The monomer–dimer gas on the pyrochlore lattice with two types of bond

The infinite pyrochlore lattice has sites A, B, C and D in each cell (r₁,r₂,r₃). With a bare letter meaning cell 0, the bonds of type 1 are the translates of A–B, A–C, A–D, B–C, B–D and C–D; those of type 2 are the translates of A–B(−1,0,0), A–C(0,−1,0), A–D(0,0,−1), B–C(1,−1,0), B–D(1,0,−1) and C–D(0,1,−1). Dimers cover bonds, no two sharing a site, with activity 3z on type 1 and z on type 2, where z = 1/4. Bound the pressure p = lim (ln Z)/N per site.

Bounds are rounded outwards (lower ones down, upper ones up). Gaps and percentages come from the printed numbers.

By Heilmann–Lieb the matching polynomial's roots are real, with squares x ≤ 4×11 = 44, as a path continues along bonds of total weight at most 11. So p is the mean of g(x) = ½ ln(1 + (1/4)x), whose derivatives alternate in sign. By Godsil, ⟨xᵏ⟩ counts closed walks of length 2k on the tree of self-avoiding paths, each outward step weighted by its activity over z.

From any site, the paths of 1, 2, … steps weigh 12, 114, 924, 7398, 62532, and the closed walks of 2, 4, … steps 12, 12² + 3×3×9 + 3×11 = 258, 12³ + 2×12×114 + 3×3×9² + 3×11² + 924 = 6480, then 175158 and 4955472.
With eight rings of 3 bonds per cell, of total weight 112, the mean first departs from that on the tree of all non-reversing paths at k = 3: 6648 − 6×112/4 = 6480.

For k = 0, 1, …, the moments mₖ = ⟨xᵏ⟩ begin 1, 12, 258, 6480, 175158, 4955472, 144725832, 4327268832. The means of (44 − x)xᵏ begin 32, 270, 4872, 109962, 2751480, 73314936.

A Gauss, Radau or Lobatto rule replaces the spectrum by a few weighted nodes with the same moments up to order K, fixing none, one or both ends of x's range as nodes. The others are the roots of a polynomial that is orthogonal under the weight which vanishes at those ends. The rule integrates a Hermite interpolant of g, whose remainder has one sign, so rules with a node at 0 give lower bounds and the others upper bounds.
K = 1: Lobatto gives (8/11) g(0) + (3/11) g(44), so p ≥ 0.338.
   Gauss gives g(12), so p ≤ 0.694.
K = 2: Radau gives (19/43) g(0) + (24/43) g(43/2), so p ≥ 0.516.
   Radau gives (512/569) g(135/16) + (57/569) g(44) ≈ 0.5104 + 0.1245, so p ≤ 0.635.
K = 3: Lobatto gives 0.3872 g(0) + 0.5765 g(812/45) + 0.03631 g(44) ≈ 0 + 0.492 + 0.045, so p ≥ 0.537.
   Gauss, from the roots of 19x² − 564x + 1866, gives 0.6286 g(3.793) + 0.3714 g(25.89) ≈ 0.2096 + 0.3735, so p ≤ 0.584.
K = 4: Radau, from the roots of 311x² − 11946x + 88899, gives 0.29005 g(0) + 0.44471 g(10.09) + 0.26524 g(28.32) ≈ 0 + 0.280 + 0.277, so p ≥ 0.557.
   Radau, from the roots of 6917x² − 183612x + 496113, gives 0.5756 g(3.053) + 0.4111 g(23.49) + 0.01332 g(44) ≈ 0.163 + 0.396 + 0.017, so p ≤ 0.576.
K = 5: Lobatto, from the roots of 165371x² − 5754576x + 36488031, gives 0.2613 g(0) + 0.42162 g(8.3391) + 0.311597 g(26.4589) + 0.005444 g(44) ≈ 0 + 0.23747 + 0.31628 + 0.00676, so p ≥ 0.5605.
   Gauss, from the roots of 955x³ − 46028x² + 550383x − 917772, gives 0.4739 g(1.983) + 0.34123 g(16.089) + 0.1849 g(30.12) ≈ 0.0954 + 0.2754 + 0.1982, so p ≤ 0.5690.
K = 6: Radau, from the roots of 152962x³ − 8537261x² + 132903096x − 480005457, gives 0.2012 g(0) + 0.3634 g(5.169) + 0.29496 g(19.481) + 0.1404 g(31.16) ≈ 0 + 0.1507 + 0.2610 + 0.1526, so p ≥ 0.5643.
   Radau, from the roots of 2589932x³ − 116189803x² + 1263358848x − 1869508479, gives 0.44747 g(1.7507) + 0.326253 g(14.3220) + 0.22432 g(28.789) + 0.001955 g(44) ≈ 0.08122 + 0.24825 + 0.23596 + 0.00243, so p ≤ 0.5679.

Gaps are relative to the last row's midpoint, p ≈ 0.566, and K = 9 is skipped.
K | p ≥ | p ≤ | gap/p
6 | 0.5643 | 0.5679 | 0.64%
7 | 0.5649 | 0.5666 | 0.30%
8 | 0.56559 | 0.56634 | 0.13%
10 | 0.56582 | 0.56599 | 0.030%
11 | 0.565853 | 0.565931 | 0.014%
These rules and 11 exact moments took 1 s. The Mayer series begins 3/2 − 129/32 + 135/8 − 87579/1024 ≈ −71.18, with growing terms. Over a range of z, K = 8 gives:
z | p ≥ | p ≤
1/16 | 0.244230 | 0.244234
1/8 | 0.384268 | 0.384340
1/4 | 0.56559 | 0.56634
1/2 | 0.7837 | 0.7880
1 | 1.030 | 1.046
5/2 | 1.387 | 1.433

The covered share of the sites is ρ = ⟨zx/(1 + zx)⟩. Its derivatives in x alternate too, and the rules without the top node are Padé approximants. These are the first few.
ρ ≤ 12z/(1 + 12z) = 0.7500
ρ ≥ 24z/(2 + 43z) ≥ 0.4705
ρ ≤ (228z + 1866z²)/(19 + 564z + 1866z²) ≤ 0.6277
ρ ≥ (3732z + 63114z²)/(311 + 11946z + 88899z²) ≥ 0.5509
ρ ≤ (11460z + 305946z² + 917772z³)/(955 + 46028z + 550383z² + 917772z³) ≤ 0.5936
K = 11 gives 0.58100 ≤ ρ ≤ 0.58161. The Bethe approximation, which ignores rings, gives p ≈ 0.5697, and that lies 0.67% of p above the upper bound.